Covering a molecule with small reduced density matrices: 8 electrons in 7 orbitals of Zn(O)H⁻ with its Zn–H bond stretched to 2.40 Å

Zn(O)H⁻, linear at the metal, with its Zn–H bond stretched from 1.58 to 2.40 Å. It lies along z. Bond lengths in Å: Zn–O 1.63. We keep 8 electrons in 7 localized RHF/def2-SVP orbitals, and freeze the other 32. Filled in the mean field: 1 = σ(Zn–O), 2 = px(O), 3 = py(O), 4 = σ(Zn–H). Empty: 5 = σ*(O–Zn–H), 6 = px(Zn), 7 = py(Zn).

H = Σ h_pq E_pq + ½ Σ (pq|rs)(E_pq E_rs − δ_qr E_ps), where E_pq = a_p†a_q + b_p†b_q, and a and b annihilate up and down electrons. Our bounds are for this finite model, defined by these rounded integrals, with h_pq = h_qp, (pq|rs) = (qp|rs) = (rs|pq) and all others zero. Repulsion integrals under 3 were replaced by their mean field. All energies are in millihartree.
h11 = −3853, h22 = −3405, h33 = −3405, h44 = −1543, h55 = −1854, h66 = −1880, h77 = −1880, h14 = 60, h15 = −532, h26 = 519, h37 = 519, h45 = 140
(11|11) = 721, (11|22) = 599, (11|33) = 599, (11|44) = 172, (11|55) = 306, (11|66) = 354, (11|77) = 354, (22|22) = 669, (22|33) = 605, (22|44) = 150, (22|55) = 268, (22|66) = 331, (22|77) = 314, (33|33) = 669, (33|44) = 150, (33|55) = 268, (33|66) = 314, (33|77) = 331, (44|44) = 448, (44|55) = 344, (44|66) = 221, (44|77) = 221, (55|55) = 352, (55|66) = 296, (55|77) = 296, (66|66) = 356, (66|77) = 316, (77|77) = 356
(12|12) = 74, (13|13) = 74, (14|14) = 3, (15|15) = 54, (16|16) = 19, (17|17) = 19, (23|23) = 32, (25|25) = 7, (26|26) = 64, (27|27) = 6, (35|35) = 7, (36|36) = 6, (37|37) = 64, (45|45) = 89, (46|46) = 11, (47|47) = 11, (56|56) = 39, (57|57) = 39, (67|67) = 20
(11|14) = −16, (11|15) = 136, (11|26) = −94, (11|37) = −94, (11|45) = −46, (22|14) = −14, (22|15) = 117, (22|26) = −139, (22|37) = −121, (22|45) = −37, (33|14) = −14, (33|15) = 117, (33|26) = −121, (33|37) = −139, (33|45) = −37, (44|14) = −6, (44|15) = −30, (44|26) = 19, (44|37) = 19, (44|45) = 93, (55|45) = 19, (66|14) = 7, (66|15) = 7, (66|37) = −5, (66|45) = −46, (77|14) = 7, (77|15) = 7, (77|26) = −5, (77|45) = −46
(12|16) = −4, (12|25) = 11, (12|46) = 7, (12|56) = −19, (13|17) = −4, (13|35) = 11, (13|47) = 7, (13|57) = −19, (14|15) = −9, (14|26) = 8, (14|37) = 8, (14|45) = −10, (15|26) = −44, (15|37) = −44, (15|45) = −5, (16|24) = 3, (16|25) = −8, (16|46) = 8, (16|56) = −17, (17|34) = 3, (17|35) = −8, (17|47) = 8, (17|57) = −17, (23|27) = −9, (23|36) = −9, (23|67) = 8, (24|56) = −4, (25|46) = −4, (25|56) = 6, (26|37) = 52, (27|36) = 6, (27|67) = 3, (34|57) = −4, (35|47) = −4, (35|57) = 6, (36|67) = 3, (46|56) = −19, (47|57) = −19

We want to raise a lower bound on the energy E of the lowest singlet by treating small clusters of orbitals exactly. Which clusters should they be, and how much does it matter that they agree where they overlap? The variational 2-RDM (two-electron reduced density matrix) lower bound, or bootstrap, is a semidefinite program. Its unknowns are the one- and two-body moments (expectation values), and it minimizes ⟨H⟩ under conditions that the true state meets. The moments that it finds, the minimizer, need not be those of any state. They can be taken real, and averaged over spin rotations and the changes of orbitals' signs that leave H unchanged. We start with the sum rules ⟨N⟩ = 8, ⟨E_pq N⟩ = 8⟨E_pq⟩ and ⟨S²⟩ = 0, and with ⟨O†O⟩ ≥ 0 for every O that removes two electrons (the P condition), adds two (Q) or moves one (G). At each step we try several further conditions, and keep the cheapest that gains at least nine tenths as much as the best.

For orbital 1, say, α1 = a1†a1, β1 = b1†b1, α1′ = 1 − α1, n1 = E11, m1 = 2 − n1, S1 is its spin, and z1 and d1 project on zero and double occupation. A configuration lists the number of electrons in each orbital. The upper bound comes from a trial state, here the lowest singlet eigenvector, at −13216.480. Its main configurations, with their weights rounded down, are 2222000 93.6%, 2220200 2.0%, 2112011 1.1%, 2022020 0.44%, 2202002 0.44%, 2122010 0.35%. Numbers are computed in floating point unless they are called proved. Proved bounds are rounded outwards. Unproved energies and gains can be off by 1 in their last digit, as we round them so that they add up. Working uses the printed numbers, an expectation value given without working uses the unrounded moments, and a 0 may be a small number rounded.

Step 1. P, Q and G give −13219.428, which leaves a gap of 2.948. We show a few of the moments, rounded, in units of 10⁻⁴. We mostly pick ones that differ a lot from the trial state's, or that a test below depends on.
moment | meaning | trial state | minimizer
z4 | σ(Zn–H) empty | 219 | 235
m1m4 | holes in σ(Zn–O) times holes in σ(Zn–H) | 7 | 145
m4n5 | holes in σ(Zn–H) times electrons in σ*(O–Zn–H) | 921 | 1037
m4n6 | holes in σ(Zn–H) times electrons in px(Zn) | 33 | 226
m4n7 | holes in σ(Zn–H) times electrons in py(Zn) | 33 | 226
E51² | a pair from σ(Zn–O) to σ*(O–Zn–H) | −502 | −703
E62E73 | electrons from px(O) to px(Zn) and from py(O) to py(Zn) | −2031 | −2147
Against the trial state, the minimizer changes the terms of H that move no electrons by +3.55. Among the others, it saves most on moving two electrons from px(O) and py(O) to px(Zn) and py(Zn) (−1.17), then a pair from σ(Zn–O) to σ*(O–Zn–H) (−1.08), then a pair from σ(Zn–H) to σ*(O–Zn–H) (−0.90).
With K = n5 + n6 + n7 electrons excited, ⟨K(K − 1)⟩/⟨K⟩ would be 1 for double excitations alone. It is 1.03 in the trial state and 1.61 in the minimizer, whose excitations come in larger bunches.

Erdahl's T1 condition is ⟨O†O + OO†⟩ ≥ 0 for any sum O of products of three annihilators. The three-body terms cancel. T2 is like T1, but for products of a creator followed by two annihilators. The negative eigenvalues of the whole T1 matrix, over spin orbitals, add up to −1063 in those units, with most weight on products of the orbitals 456 (12%), 457 (12%), 145 (7%) and 245 (6%). Those of T2 add up to −5457, led by 4†15 (5%), 2†45 (3%), 3†45 (3%) and 1†45 (3%).

To find the numbered tests, we scan thousands of simple inequalities at the minimizer, and pick a few that it breaks, favouring short ones with a large estimated gain.

(1) This tests the amplitude for moving a pair from σ(Zn–O) to σ(Zn–H) with the T2 operators u = b1†a4a5 and v = b4†a1a5, writing (u,v) for ⟨u†v + vu†⟩.
(u,u) = ⟨β1′α4α5 + β1α4′α5′⟩ = ⟨½ m4 − ¼ m1m4 + ¼ m1n5 − ¼ m4n5 + ⅓ S1·S4 + ⅓ S1·S5 + ⅓ S4·S5⟩ = ½(536) − ¼(145) + ¼(199) − ¼(1037) + ⅓(−9) + ⅓(−39) + ⅓(−26) ≈ −2.4, which is already impossible
(v,v) = ⟨α1β4′α5 + α1′β4α5′⟩ = ⟨½ m1 − ¼ m1m4 − ¼ m1n5 + ¼ m4n5 + ⅓ S1·S4 + ⅓ S1·S5 + ⅓ S4·S5⟩ = ½(126) − ¼(145) − ¼(199) + ¼(1037) + ⅓(−9) + ⅓(−39) + ⅓(−26) ≈ 212
(u,v) = ⟨−a4†b4†b1a1⟩ = ⟨−½ E41²⟩ = −½(112) = −56
For O = 4u + v, (O,O) = 16(−2.4) + 212 + 8(−56) ≈ −274, which is impossible. The trial state gives 152.

(2) X = n5 − m4, the electrons in σ(Zn–H) and σ*(O–Zn–H) less 2, takes integer values, so X² ≥ X.
⟨X⟩ = ⟨n5 − m4⟩ = 586 − 536 = 50
⟨X²⟩ = ⟨m4 + n5 + 2 z4 + 2 d5 − 2 m4n5⟩ = 536 + 586 + 2(235) + 2(253) − 2(1037) = 24
⟨½X(X − 1)⟩ = ½(24) − ½(50) = −13, which is impossible. The trial state gives 13.6.

We can ask that a few orbitals have a positive reduced density matrix, with only the electron numbers and spins that the other orbitals can complete. Its higher moments are new unknowns, shared with any other condition on those orbitals.
A condition's cost is its number of Lagrange multipliers: one for an equation or inequality, and r(r + 1)/2 for each spin block with r rows, which makes 3724 for P, Q and G. Its least eigenvalue is that of its matrix at the current minimizer, in the moments' units, with a row for each distinct product of operators. Its gain is the rise in the bound when we add it and solve again. A density matrix has a row for each allowed state. Higher moments are chosen to make the least eigenvalue as large as possible, even where kept conditions share them.
We rank the small sets of orbitals by an estimate of their gain, and try the leading ones and a few others. Once we have kept two sets of four orbitals, we rank only sets of three, and try a set of four only if a test points to it or it was a runner-up in the last step.
condition | cost | least eigenvalue | gain
density matrix of {4,5} | 15 | −1.6 | 0.080
density matrix of {1,4,5} | 105 | −3.2 | 0.771
density matrix of {2,4,5} | 105 | −2.0 | 0.263
density matrix of {4,5,6} | 105 | −2.1 | 0.310
density matrix of {4,6,7} | 105 | 1.6 | 0.000
density matrix of {1,3,4,5} | 902 | −1.5 | 1.047
density matrix of {1,4,5,6} | 902 | −1.5 | 1.047
We keep the density matrix of {1,3,4,5}, and the gap falls to 1.901.

T2′ extends T2 by letting each of its two squares add its own single annihilators, on any of the same orbitals, to O. Braces limit O to some orbitals. Doublet or quartet limits O to that spin. An independent density matrix keeps its higher moments to itself, which matters only if it has two or more orbitals in common with another. Three-positivity is ⟨O†O⟩ ≥ 0 for every O with terms of degree one and three, with the three-body moments as new unknowns.
How much of that density matrix was needed? Each of these follows from it, and is tried in its place.
condition | cost | least eigenvalue | gain | part of its gain
T1 on {1,3,4,5} | 220 | −26 | 0.329 | 31%
quartet T2 on {1,3,4,5} | 300 | −24 | 0.451 | 43%
density matrices of {1,3,4}, {1,3,5}, {1,4,5} and {3,4,5} | 420 | −3.2 | 0.859 | 82%
independent density matrices of {1,3,4}, {1,3,5}, {1,4,5} and {3,4,5} | 420 | – | 0.846 | 81%
T2′ on {1,3,4,5} | 2928 | −65 | 0.807 | 77%
T1 on {1,3,4,5} plus T2′ on {1,3,4,5} | 3148 | – | 0.810 | 77%
three-positivity on {1,3,4,5} | 5732 | −47 | 0.980 | 94%

Step 2.
moment | meaning | trial state | minimizer
d6 | px(Zn) doubly occupied | 55 | 87
m2m4 | holes in px(O) times holes in σ(Zn–H) | 28 | 169
m2n6 | holes in px(O) times electrons in px(Zn) | 417 | 499
m4n6 | holes in σ(Zn–H) times electrons in px(Zn) | 33 | 171
E62E73 | electrons from px(O) to px(Zn) and from py(O) to py(Zn) | −2031 | −2113
⟨K(K − 1)⟩/⟨K⟩ is 1.31, against 1.03 in the trial state.

(3) This tests a diagonal element of T1 on px(O) and px(Zn), with u = a2b2a6.
(u,u) = ⟨α2β2α6 + α2′β2′α6′⟩ = ⟨½ n6 + z2 − ½ m2n6⟩ = ½(368) + 59 − ½(499) = −6.5, which is impossible. The trial state gives 3.2.

(4) This tests the amplitude for moving two electrons from px(O) and σ*(O–Zn–H) to σ(Zn–H) and px(Zn) with the T2 operators u = b6†a2a6, v = b2†a2a6 and w = b5†a4a6.
(u,u) = ⟨α2α6β6′ + α2′α6′β6⟩ = ⟨½ n6 − d6 + ⅔ S2·S6⟩ = ½(368) − 87 + ⅔(−148) ≈ −1.7, which is already impossible
(v,v) = ⟨α2β2′α6 + α2′β2α6′⟩ = ⟨½ m2 − z2 + ⅔ S2·S6⟩ = ½(353) − 59 + ⅔(−148) ≈ 18.8
(w,w) = ⟨α4β5′α6 + α4′β5α6′⟩ = ⟨½ n6 + ¼ m4n5 − ¼ m4n6 − ¼ n5n6 + ⅓ S4·S5 + ⅓ S4·S6 + ⅓ S5·S6⟩ = ½(368) + ¼(1013) − ¼(171) − ¼(176) + ⅓(−22) + ⅓(−2) + ⅓(−3) = 341.5
(u,v) = ⟨b6†b2α2′ − b6†b2α6⟩ = ⟨−½ E62n6 + ½ E62m2⟩ = −½(−111) + ½(−106) = 2.5
(u,w) = ⟨−a4†b6†b5a2⟩ = ⟨−⅓ E42E65 − ⅙ E62E45⟩ = −⅓(171) − ⅙(9) = −58.5
(v,w) = ⟨−a2†b5†b2a4⟩ = ⟨⅙ E54m2 − ⅓ E52E24⟩ = ⅙(39) − ⅓(−53) ≈ 24.2
For O = 5u − v + w, (O,O) = 25(−1.7) + 18.8 + 341.5 − 10(2.5) + 10(−58.5) − 2(24.2) ≈ −341, which is impossible. The trial state gives 187.

condition | cost | least eigenvalue | gain if independent | gain
density matrix of {2,6} | 15 | −1.7 | – | 0.009
density matrix of {1,3,6} | 105 | 0.48 | 0.000 | 0.000
density matrix of {2,4,5} | 105 | −2.0 | 0.156 | 0.165
density matrix of {2,4,6} | 105 | −0.64 | – | 0.021
density matrix of {4,5,6} | 105 | −1.3 | 0.107 | 0.115
density matrix of {1,2,4,5} | 902 | −0.77 | 0.323 | 0.323
density matrix of {1,4,5,6} | 902 | −0.65 | 0.229 | 0.233
density matrix of {2,4,5,6} | 902 | −0.89 | 0.335 | 0.338
We keep the density matrix of {2,4,5,6}, and the gap falls to 1.563.

Step 3.
moment | meaning | trial state | minimizer
d7 | py(Zn) doubly occupied | 55 | 73
m4 | holes in σ(Zn–H) | 486 | 530
m4n7 | holes in σ(Zn–H) times electrons in py(Zn) | 33 | 88
E54² | a pair from σ(Zn–H) to σ*(O–Zn–H) | −2889 | −2963
E43E75 | electrons from py(O) to σ(Zn–H) and from σ*(O–Zn–H) to py(Zn) | 87 | 128

The negative eigenvalues of T1 add up to −288, led by 457 (10%), 345 (7%), 357 (6%) and 145 (6%). Those of T2 add up to −1383, led by 7†45 (5%), 5†57 (3%), 7†37 (3%) and 4†47 (3%).

(5) This tests the amplitude for moving two electrons from py(O) and σ*(O–Zn–H) to σ(Zn–H) and py(Zn) with the T2 operators u = b7†a3a7 and v = b5†a4a7.
(u,u) = ⟨α3α7β7′ + α3′α7′β7⟩ = ⟨½ n7 − d7 + ⅔ S3·S7⟩ = ½(343) − 73 + ⅔(−149) ≈ −0.8, which is already impossible
(v,v) = ⟨α4β5′α7 + α4′β5α7′⟩ = ⟨½ n7 + ¼ m4n5 − ¼ m4n7 − ¼ n5n7 + ⅓ S4·S5 + ⅓ S4·S7 + ⅓ S5·S7⟩ = ½(343) + ¼(1001) − ¼(88) − ¼(113) + ⅓(−22) + ⅓(−1) + ⅓(−1) = 363.5
(u,v) = ⟨−a4†b7†b5a3⟩ = ⟨−⅓ E43E75 − ⅙ E73E45⟩ = −⅓(128) − ⅙(6) ≈ −44
For O = 8u + v, (O,O) = 64(−0.8) + 363.5 + 16(−44) ≈ −392, which is impossible. The trial state gives 262.

condition | cost | least eigenvalue | gain if independent | gain
density matrix of {3,4,6} | 105 | 0.76 | 0.000 | 0.000
density matrix of {3,4,7} | 105 | −0.26 | 0.013 | 0.021
density matrix of {3,5,7} | 105 | −0.22 | 0.008 | 0.019
density matrix of {3,6,7} | 105 | −0.18 | – | 0.008
density matrix of {1,2,4,5} | 902 | −0.07 | 0.061 | 0.105
density matrix of {3,4,5,7} | 902 | −0.40 | 0.222 | 0.241
We keep the density matrix of {3,4,5,7}, and the gap falls to 1.322.

In one more step we solve with 5 conditions, but the one that we would keep narrows the gap by only 5%. We stop without it.

These three additions cost 2706. Leaving out each addition in turn would lose 0.397, 0.485 and 0.241. For comparison, P, Q and G would leave 1.773 with the density matrices of all triples at a cost of 3675, or 1.185 with all of T1 at a cost of 6958, or 0.116 with all of T2′ at a cost of 74781.

For the conditions that we kept, the Lagrange multipliers write H as a constant plus terms with nonnegative expectation values (a sum-of-squares certificate, too long to print). Rounding them and the trial state, checking in exact arithmetic and rounding the result outwards proves −13217.803 ≤ E ≤ −13216.479.
Evaluating the certificate in the trial state shows where the remaining gap is, rounded so as to add up: 0.075 in P, 0.277 in Q, 0.590 in G, 0.148 in the density matrix of {1,3,4,5}, 0.135 in the density matrix of {2,4,5,6} and 0.097 in the density matrix of {3,4,5,7}.